Magnetization steps of spins 1/2 on a wheel of 16 with spokes to alternate sites

All 17 sites have spin s = 1/2. H = Σ J Sᵢ·Sⱼ over 24 bonds:
J = 3 on 1–2, 1–16, 2–3, 3–4, 4–5, 5–6, 6–7, 7–8, 8–9, 9–10, 10–11, 11–12, 12–13, 13–14, 14–15, 15–16
J = 1 on 1–17, 3–17, 5–17, 7–17, 9–17, 11–17, 13–17, 15–17
Bound the lowest energy E(S) of each total spin. With M the total Sᶻ, which M are provably the ground state's in H − hM?

Bounds on E(S) are rounded outwards (lower ones down, upper ones up), and the largest ε is rounded up. Gaps, steps and percentages come from the printed numbers.

The polarized state has E(17/2) = 16×0.75 + 8×0.25 = 14. A magnon Σ uᵢS⁻ᵢ lowers this by ε if εuᵢ = Σⱼ J sⱼ(uᵢ − uⱼ). Here Σⱼ J sⱼ is 3.5 on {1,3,5,7,9,11,13,15}, 3 on {2,4,6,8,10,12,14,16} and 4 on {17}, which leads to ε(ε − 3)(ε − 7/2)(ε² − (13/2)ε + 6)²(ε² − (21/2)ε + 51/2)(ε⁴ − 13ε³ + (217/4)ε² − 78ε + 207/8)² = 0. The largest ε is the top root of ε² − (21/2)ε + 51/2, just under 6.6862. Magnons are bosons whose hard cores and SᶻSᶻ repulsion (J > 0) only raise the energy, so E(17/2 − k) ≥ 14 − 6.6862k, and ε is the saturation field.

For S = 5/2, split H − 4.5M into solvable pieces and their symmetry images, whose minima add up to a lower bound. S(A) sums the spins on the sites A, and a ⊗ b → c gives the sizes of two spins and of their sum. M′ is a piece's own M:
  1.5 S₁·S₂ − 1.5M′ is least at 1/2 ⊗ 1/2 → 0: 1.5×(−0.75) − 1.5×0 = −1.125 [16 images]
  S₁·S(2,16) − 0.5M′ is least at 1/2 ⊗ 1 → 1/2: −1 − 0.5×(1/2) = −1.25 [8 images]
  0.5 S(1,3)·S(2,17) − 0.5M′ is least at 1 ⊗ 1 → 0: 0.5×(−2) − 0.5×0 = −1 [8 images]
Bonds in several pieces get their full J: 1.5 + 1 + 0.5 = 3 on 1–2; 2×0.5 = 1 on 1–17 (and bonds equivalent by symmetry). The pieces' fields total 2×1.5 + 3×0.5 = 4.5 on 1…16; 8×0.5 = 4 on 17. The field missing on single spins costs at most 0.5×(1/2) = 0.25. The sum is −16×1.125 − 8×1.25 − 8×1 − 0.25 = −36.25, so at M = S, E(S) ≥ −36.25 + 4.5S.

A moment bound minimizes ⟨H⟩ requiring only ⟨O†O⟩ ≥ 0 for spin polynomials O of a given degree (at degree 3, scalars and vectors on connected sites), and that S² acts as S(S+1) in the moments used. From degree 2 it also uses two facts about a sector's lowest state: ⟨[H, Sᵢ·Sⱼ×Sₖ]⟩ = 0, and ⟨[O, [H, O]]⟩ ≥ 0 for O = Σ c Sᵢ·Sⱼ. At S = 5/2 the sizes are 14 (<0.1 s), 508 (2 s) and 1051 (3 s) moments. Certified bounds on E(S), with the pieces retuned for each S:
S | multiplets | magnons ≥ | pieces ≥ | degree 1 ≥ | degree 2 ≥ | degree 3 ≥ | trial ≤
15/2 | 16 | 7.313 | 7.142 | −17.644 | 7.313 | 7.313 | 7.314
13/2 | 119 | 0.627 | 0.285 | −23.450 | 0.709 | 0.959 | 1.047
11/2 | 544 | −6.059 | −6.455 | −28.479 | −5.367 | −5.038 | −4.848
9/2 | 1700 | −12.745 | −12.948 | −32.731 | −10.886 | −10.502 | −10.243
7/2 | 3808 | −19.431 | −19.000 | −36.208 | −15.676 | −15.221 | −14.948
5/2 | 6188 | −26.118 | −25.000 | −38.912 | −19.379 | −18.991 | −18.754
3/2 | 7072 | −32.804 | −26.000 | −40.842 | −21.878 | −21.613 | −21.465
1/2 | 4862 | −39.490 | −26.000 | −42.001 | −23.104 | −23.000 | −22.969

Relative to the spectrum's width, about 14 + 22.969 = 36.969, the worst gaps to the trial energies are 45% for magnons (at S = 1/2), 17% for pieces (at S = 5/2), 68% for degree 1 (at S = 15/2), 2.0% for degree 2 (at S = 7/2) and 0.74% for degree 3 (at S = 7/2).

M = S is lowest wherever its trial energy − hS is below the lower bound − hS′ of every other spin S′. That proves these steps below saturation:
  M = 1/2 between h = 0 and −21.613 + 22.969 = 1.356
  M = 3/2 between h = −21.465 + 23 = 1.535 and −18.991 + 21.465 = 2.474
  M = 5/2 between h = −18.754 + 21.613 = 2.859 and −15.221 + 18.754 = 3.533
  M = 7/2 between h = −14.948 + 18.991 = 4.043 and −10.502 + 14.948 = 4.446
  M = 9/2 between h = −10.243 + 15.221 = 4.978 and −5.038 + 10.243 = 5.205
  M = 11/2 between h = −4.848 + 10.502 = 5.654 and 0.959 + 4.848 = 5.807
  M = 13/2 between h = 1.047 + 5.038 = 6.085 and 7.313 − 1.047 = 6.266
  M = 15/2 between h = 7.314 − 0.959 = 6.355 and 14 − 7.314 = 6.686
The widest of these, at 1/17 of the full M, spans 20% of the saturation field. The graph is bipartite, so Lieb–Mattis gives S = 1/2 at h = 0 without any numerics.